A strict-correlation bound on the ground state of four electrons hopping on 10 sites of a square lattice

A finite lattice model has four spin-polarized electrons, at most one per site. The sites are A (0,0), B (1,0), C (2,0), D (3,0), E (0,1), F (2,1), G (3,1), H (0,2), J (2,2), K (3,2):

  A B C D
  E   F G
  H   J K

The softened Coulomb pair energy 200/√(r² + 2) is rounded to w = 115, 100, 82, 76, 63, 60, 58, 52 at squared distances r² = 1, 2, 4, 5, 8, 9, 10, 13. An attraction −w to K (−160 on the site itself) gives the rounded site energies v = A −52, B −63, C −76, D −82, E −58, F −100, G −115, H −60, J −115, K −160. With n_i counting the particles on site i, the Hamiltonian is Ĥ = T + Σ v_i n_i + W, where W is the total repulsion and T hops with amplitude −t = −30 along the bonds AB, AE, BC, CD, CF, DG, EH, FG, FJ, GK, JK. E₀ is its lowest eigenvalue.

Bounds are rounded outwards (lower ones down, upper ones up). Gaps come from the printed numbers.

The pair energies are
    B   C   D   E   F   G   H   J   K
A 115  82  60 115  76  58  82  63  52
B     115  82 100 100  76  76  76  63
C         115  76 115 100  63  82  76
D              58 100 115  52  76  82
E                  82  60 115  76  58
F                     115  76 115 100
G                          58 100 115
H                              82  60
J                                 115

Upper bounds. Without hopping, the best configuration (list of occupied sites) is ADHK, with repulsion 60 + 82 + 52 + 52 + 82 + 60 = 388 and site energy −354, so E₀ ≤ 34. A trial vector from diagonalizing 210 states gives E₀ ≤ −80.14, with ⟨n⟩ = A 0.45, B 0.37, C 0.23, D 0.45, E 0.32, F 0.11, G 0.41, H 0.68, J 0.15, K 0.84 (rounding makes them total 4.01). Gaps are relative to the 114.14 that hopping gains.

Lower bounds. For any potential u, Ĥ = (T + Σ (v_i + u_i) n_i) + (W − Σ u_i n_i). The first part describes free fermions, and is at least the sum of its lowest filled levels, which are rounded down here. The second is classical, and is at least its minimum over the 210 configurations.
1. Take u = 0. The filled levels sum to −194.50 − 144.92 − 122.91 − 109.75 = −572.08. The classical minimum is 388, at ADHK. So E₀ ≥ −184.08 (gap 91%).
2. Take u = −v, which leaves bare hopping. The filled levels sum to −74.74 − 51.07 − 35.30 − 19.37 = −180.48. The classical minimum is 388 − 354 = 34, at ADHK. So E₀ ≥ −146.48 (gap 58%).
3. Take the mean field of the trial occupations, Σ_{j≠i} w_ij ⟨n_j⟩, rounded and shifted: u = (31, 70, 93, 41, 69, 134, 77, 0, 105, 1). The filled levels sum to −172.49 − 78.89 − 73.99 − 48.02 = −373.39. The classical minimum is 546 − 401 = 145, at CEFJ. So E₀ ≥ −228.39 (gap 130%).
4. Maximize over u, which is Kohn–Sham theory with the strictly correlated functional, and round: u = (10, 37, 46, 23, 22, 80, 56, 0, 59, 44). The filled levels sum to −144.57 − 100.26 − 90.28 − 68.39 = −403.50. The classical minimum is 470 − 159 = 311, at ACJK (tied with ADHK, BDHK, BGHK, CEGJ and DEFK). So E₀ ≥ −92.50 (gap 11%).

Before u is rounded, mixtures of the free ground states and of the classical minima share one density, A 0.36, B 0.28, C 0.30, D 0.48, E 0.36, F 0.16, G 0.42, H 0.54, J 0.30, K 0.80 (uncertified). The determinant of the filled levels is itself a trial state, with energy at most −76.6. The gap of 12.36 has two sources: the trial vector lies 2.45 above step 4's sum of levels and 9.91 above its classical minimum. Eight of the vector's likeliest configurations are
configuration | repulsion W | Σu | W − Σu above its minimum | probability
ADHK | 60 + 82 + 52 + 52 + 82 + 60 = 388 | 77 | 0 | 0.118
BDHK | 82 + 76 + 63 + 52 + 82 + 60 = 415 | 104 | 0 | 0.088
AGHK | 58 + 82 + 52 + 58 + 115 + 60 = 425 | 110 | 4 | 0.085
BGHK | 76 + 76 + 63 + 58 + 115 + 60 = 448 | 137 | 0 | 0.076
BDEK | 82 + 100 + 63 + 58 + 82 + 58 = 443 | 126 | 6 | 0.041
ACHK | 82 + 82 + 52 + 63 + 76 + 60 = 415 | 100 | 4 | 0.041
BEGK | 100 + 76 + 63 + 60 + 58 + 115 = 472 | 159 | 2 | 0.039
ADEK | 60 + 115 + 52 + 58 + 82 + 58 = 425 | 99 | 15 | 0.032

Changing the hopping, with u optimized anew and each gap relative to that hopping's gain:
t | E₀ ≥, with u = 0 | E₀ ≥, best u | E₀ ≤ | gap
2 | −102.3 | 32.076 | 32.469 | 26%
8 | −106.8 | 14.10 | 17.75 | 22%
20 | −139.7 | −40.52 | −30.85 | 15%
30 | −184.1 | −92.50 | −80.14 | 11%
80 | −457.3 | −377.04 | −360.31 | 4.2%
200 | −1166.7 | −1089.71 | −1071.73 | 1.6%